Lowest level of a dodecomino with free and hard walls

· · A · ·
· B C D E
· F G H ·
I J K · ·
· L · · ·

In the union of these 12 unit squares, a particle has the energy ∫|∇ψ|² + ∮αψ², so that ∂ψ/∂n + αψ = 0 on the boundary. Here α = ∞ (hard, ψ = 0) along the bottom of K; and α = 0 (free, or Neumann) on every other wall. Bound the lowest eigenvalue λ, in the continuum. Which shared edges matter most to the lower bound?

Bounds are rounded outwards (lower ones down, upper ones up). Gaps and losses come from the printed bounds.

Along a straight run of squares, the energy per unit probability is at least the lowest level of an interval with the same length and end coefficients.

direction | runs | length | α at the ends | level ≥
along x | A, L | 1 | 0, 0 | 0
along x | BCDE | 4 | 0, 0 | 0
along x | FGH, IJK | 3 | 0, 0 | 0
along y | ACGK | 4 | 0, ∞ | 0.1542
along y | BFJL | 4 | 0, 0 | 0
along y | DH | 2 | 0, 0 | 0
along y | E, I | 1 | 0, 0 | 0

No square's two runs are cheaper than B's, so slicing gives only λ ≥ 0.

From above, try a piecewise bilinear ψ with these corner values:

 ·  · 19 19  ·  ·
 · 16 17 18 19 20
 · 14 15 16 18 20
 7  8  9 12 16  ·
 8  6  0  0  ·  ·
 ·  3  4  ·  ·  ·

Summed over A to L, ∫|∇ψ|² = (16 + 30 + 30 + 28 + 16 + 222 + 178 + 112 + 12 + 268 + 684 + 88)/6 = 842/3 and ∫ψ² = (11998 + 8664 + 9816 + 11356 + 13348 + 4872 + 6172 + 8704 + 1896 + 1312 + 1332 + 412)/36 = 39941/18. So λ ≤ 5052/39941 ≤ 0.1265.

Hersch's method gives each shared edge its own number p, and adds p∫ψ² over that edge to the energy on one side and −p∫ψ² on the other, which changes nothing in total. Each square then separates into intervals with these Robin coefficients at their ends (α at walls), and λ is at least the lowest square's level. The table gives each interval's two coefficients and its ground state, with rounded constants and coordinates measured within the square, and adds up the exact levels, each rounded down.

square | x ends: ground state | y ends: ground state | level ≥
A | (0, 0): 1 | (0.08, 0): cos(0.279(1−y)) | 0.0779
B | (0, −0.08): cosh(0.287x) | (0.17, 0): cos(0.401(1−y)) | −0.0822 + 0.1607 = 0.0785
C | (0.08, −0.04): cos(0.191x − 0.40) | (0.14, −0.08): cos(0.219y − 0.57) | 0.0363 + 0.0478 = 0.0841
D | (0.04, −0.08): cosh(0.209x + 0.19) | (0.13, 0): cos(0.353(1−y)) | −0.0438 + 0.1245 = 0.0807
E | (0.08, 0): cos(0.279(1−x)) | (0, 0): 1 | 0.0779
F | (0, 0.02): cos(0.141x) | (0.28, −0.17): cos(0.245y − 0.85) | 0.0198 + 0.0601 = 0.0799
G | (−0.02, −0.24): cosh(0.528x − 0.038) | (0.65, −0.14): cos(0.597y − 0.83) | −0.2790 + 0.3568 = 0.0778
H | (0.24, 0): cos(0.471(1−x)) | (0, −0.13): cosh(0.369y) | 0.2219 − 0.1359 = 0.0860
I | (0, 0.08): cos(0.279x) | (0, 0): 1 | 0.0779
J | (−0.08, 0.7): cos(0.682x + 0.12) | (−0.08, −0.28): cosh(0.618y − 0.13) | 0.4648 − 0.3824 = 0.0824
K | (−0.7, 0): cosh(0.948(1−x)) | (∞, −0.65): sin(0.990y) | −0.8980 + 0.9794 = 0.0814
L | (0, 0): 1 | (0, 0.08): cos(0.279y) | 0.0779

Hence λ ≥ 0.0778, set by G. Subdividing tightens this. Each row below uses the optimal p on its grid for the lower bound, and Rayleigh–Ritz with piecewise biquadratic functions for the upper one. Graded parts grow as 1:3:5:… from both ends.

parts per side | numbers p | functions | lower | upper | gap/upper | time
1 | 14 | 66 | 0.0802 | 0.1126 | 29% | 8 ms
2 equal | 76 | 228 | 0.0902 | 0.1093 | 17% | 20 ms
4 graded | 344 | 840 | 0.0981 | 0.1063 | 7.7% | 40 ms
8 graded | 1456 | 3216 | 0.1017 | 0.1051 | 3.2% | 0.1 s
16 graded | 5984 | 12576 | 0.1032 | 0.1046 | 1.3% | 0.7 s

The undivided squares give 0.0802 with optimal p. Here one edge at a time is held at p = 0, a plain Neumann cut, and the others are re-optimized.

edge | size of its best p | λ ≥ | loss
A–C or D–E or I–J or J–L | 0.08 | 0 | 0.0802
G–K | 0.65 | 0.0493 | 0.0309
J–K | 0.70 | 0.0529 | 0.0273
G–H | 0.24 | 0.0685 | 0.0117
F–J | 0.28 | 0.0697 | 0.0105
B–F | 0.17 | 0.0737 | 0.0065
D–H | 0.13 | 0.0751 | 0.0051
C–G | 0.14 | 0.0775 | 0.0027
B–C | 0.08 | 0.0784 | 0.0018
C–D | 0.04 | 0.0797 | 0.0005
F–G | 0.02 | 0.0801 | 0.0001

The largest p, 0.70 at J–K, isn't the most needed: its two squares hold 4.4% of the best trial state, and those of A–C hold 26%.